Is Seidl's plan optimal for five electrons with a softened Coulomb repulsion?

On a continuous line, the unit cells from x = 0 to 11 have constant densities ρ = A 0.35, B 0.5, C 0.8, D 0.95, E 0.8, F 0.5, G 0.35, H 0.25, J 0.2, K 0.15, L 0.15. Pairs at distance d repel with w = 1/√(d² + 16). V is the least mean repulsion of any plan, a joint distribution of the 5 positions with density ρ.

Bounds on V are rounded outwards (lower ones down, upper ones up), and percentages come from the printed numbers. Numbers after “at least” are rounded down, and those after “within” up, as is the constant κ.

With ∫xρ = 21.45 and ∫x²ρ ≈ 122.967, the mean d² of a pair is at most (1/2)(122.967 − 460.103/5) ≈ 15.47, which would need a fixed centre of mass. As w is falling and convex in d², V ≥ 1.782.

The running totals of ρ are 0.35, 0.85, 1.65, 2.6, 3.4, 3.9, 4.25, 4.5, 4.7, 4.85, 5. Seidl's plan puts particles where they reach t, t + 1, t + 2, t + 3 and t + 4, for t uniform in (0, 1), moving linearly through
t | positions | repulsion, at the unrounded positions
0 | 0, 2.19, 3.37, 4.5, 6.29 | 2.013
0.25 | 0.71, 2.5, 3.63, 4.81, 7 | 2.013
0.35 | 1, 2.63, 3.74, 4.94, 7.4 | 2.003
0.4 | 1.1, 2.69, 3.79, 5, 7.6 | 1.995
0.5 | 1.3, 2.81, 3.89, 5.2, 8 | 1.976
0.6 | 1.5, 2.94, 4, 5.4, 8.5 | 1.950
0.65 | 1.6, 3, 4.06, 5.5, 8.75 | 1.938
0.7 | 1.7, 3.05, 4.13, 5.6, 9 | 1.925
0.85 | 2, 3.21, 4.31, 5.9, 10 | 1.873
0.9 | 2.06, 3.26, 4.38, 6, 10.33 | 1.854
1 | 2.19, 3.37, 4.5, 6.29, 11 | 1.814
Integrating over t gives V ≤ 1.95384. The plan would be optimal if w were convex in d, but w is concave below d ≈ 2.83. The tangent at d = 5.09 stays under w down to 0, and using it on that stretch makes w convex and gives V ≥ 1.88994. The two differ because neighbours come within 1.07.

A plan on cell centres becomes a continuous one, with the same distances, when all particles slide together across their cells. This one gives V ≤ 1.9539:
probability | cells | d | repulsion, rounded
0.15 | ACEEH | 2, 4, 4, 7, 2, 2, 5, 0, 3, 3 | 1.9546
0.15 | ADDFG | 3, 3, 5, 6, 0, 2, 3, 2, 3, 1 | 2.0346
0.05 | ADDFH | 3, 3, 5, 7, 0, 2, 4, 2, 4, 2 | 1.9546
0.1 | BCDGG | 1, 2, 5, 5, 1, 4, 4, 3, 3, 0 | 2.0246
0.05 | BCEEH | 1, 3, 3, 6, 2, 2, 5, 0, 3, 3 | 2.0346
0.2 | BCEEJ | 1, 3, 3, 7, 2, 2, 6, 0, 4, 4 | 1.9560
0.15 | BDDFL | 2, 2, 4, 9, 0, 2, 7, 2, 7, 5 | 1.8270
0.15 | CCDFK | 0, 1, 3, 7, 1, 3, 7, 2, 6, 4 | 1.9222

For a lower bound, take any plan and round each coordinate up or down at random, independently and without bias, to a mesh of spacing h. That adds a variance of h²/6 on average, so if w″ ≤ κ the repulsion rises by at most κh²/6 for each pair, or 5κh²/3 in all. Here w″ peaks at d² = 24, and κ = 0.00317 suffices. Whatever the plan, each cell's weight goes equally to its ends, giving node occupations m. So for any potential u on the nodes, the rounded plan costs at least the mesh bound, Σmu + min(repulsion − Σu), minimized over all their configurations. For h = 1, with an optimal u rounded:
x = 0, 1, 2, 3, 4, 5, 6, 7, 8, 9, 10, 11: m = 0.175, 0.425, 0.65, 0.875, 0.875, 0.65, 0.425, 0.3, 0.225, 0.175, 0.15, 0.075; u = 0.1964, 0.2782, 0.3542, 0.4024, 0.4158, 0.3924, 0.3459, 0.2748, 0.193, 0.1195, 0.0565, 0
Rounded down, Σmu is 1.65608 and the minimum is 0.28417, with particles at 1, 3, 4, 5 and 10.

Finer meshes, with upper bounds from sliding plans across cells of side h (the best of which stands for V in gap/V), give
h | nodes | mesh bound | 5κh²/3, rounded up | V ≥ | V ≤ | gap/V | time
1 | 12 | 1.9402 | 0.0053 | 1.9349 | 1.9539 | 0.98% | 0.04 s
1/2 | 23 | 1.9458 | 0.0014 | 1.9444 | 1.9492 | 0.25% | 0.1 s
1/4 | 45 | 1.94729 | 0.00034 | 1.94695 | 1.94813 | 0.061% | 2 s

In the finest mesh plan, particles can coincide, and the centre of mass has variance 0.14, against 0.40 in Seidl's. A particle's mean distance to its nearest neighbour, by its cell, is (uncertified)
cell | A | B | C | D | E | F | G | H | J | K | L
Seidl's plan | 1.91 | 1.43 | 1.13 | 1.11 | 1.13 | 1.43 | 1.91 | 2.52 | 3.10 | 3.75 | 4.42
mesh plan | 2.70 | 1.19 | 0.61 | 0.51 | 0.71 | 1.27 | 0.56 | 2.69 | 3.70 | 4.35 | 4.96

The best of these bounds are 1.94695 ≤ V ≤ 1.94813, so Seidl's plan is too high by at least 0.29%. Changing the range in w = 1/√(d² + s), and taking the better of the mesh h = 1/4 and the bounds from Seidl's plan:
s | V ≥ | V ≤ | Seidl's plan | which is
1 | 3.6877 | 3.6915 | 3.6915 | within 0.11%, but not proved optimal
6.25 | 2.594760 | 2.597910 | 2.600018 | too high by at least 0.081%
42.25 | 1.35431 | 1.35473 | 1.35918 | too high by at least 0.32%
144 | 0.795300 | 0.795400 | 0.797075 | too high by at least 0.21%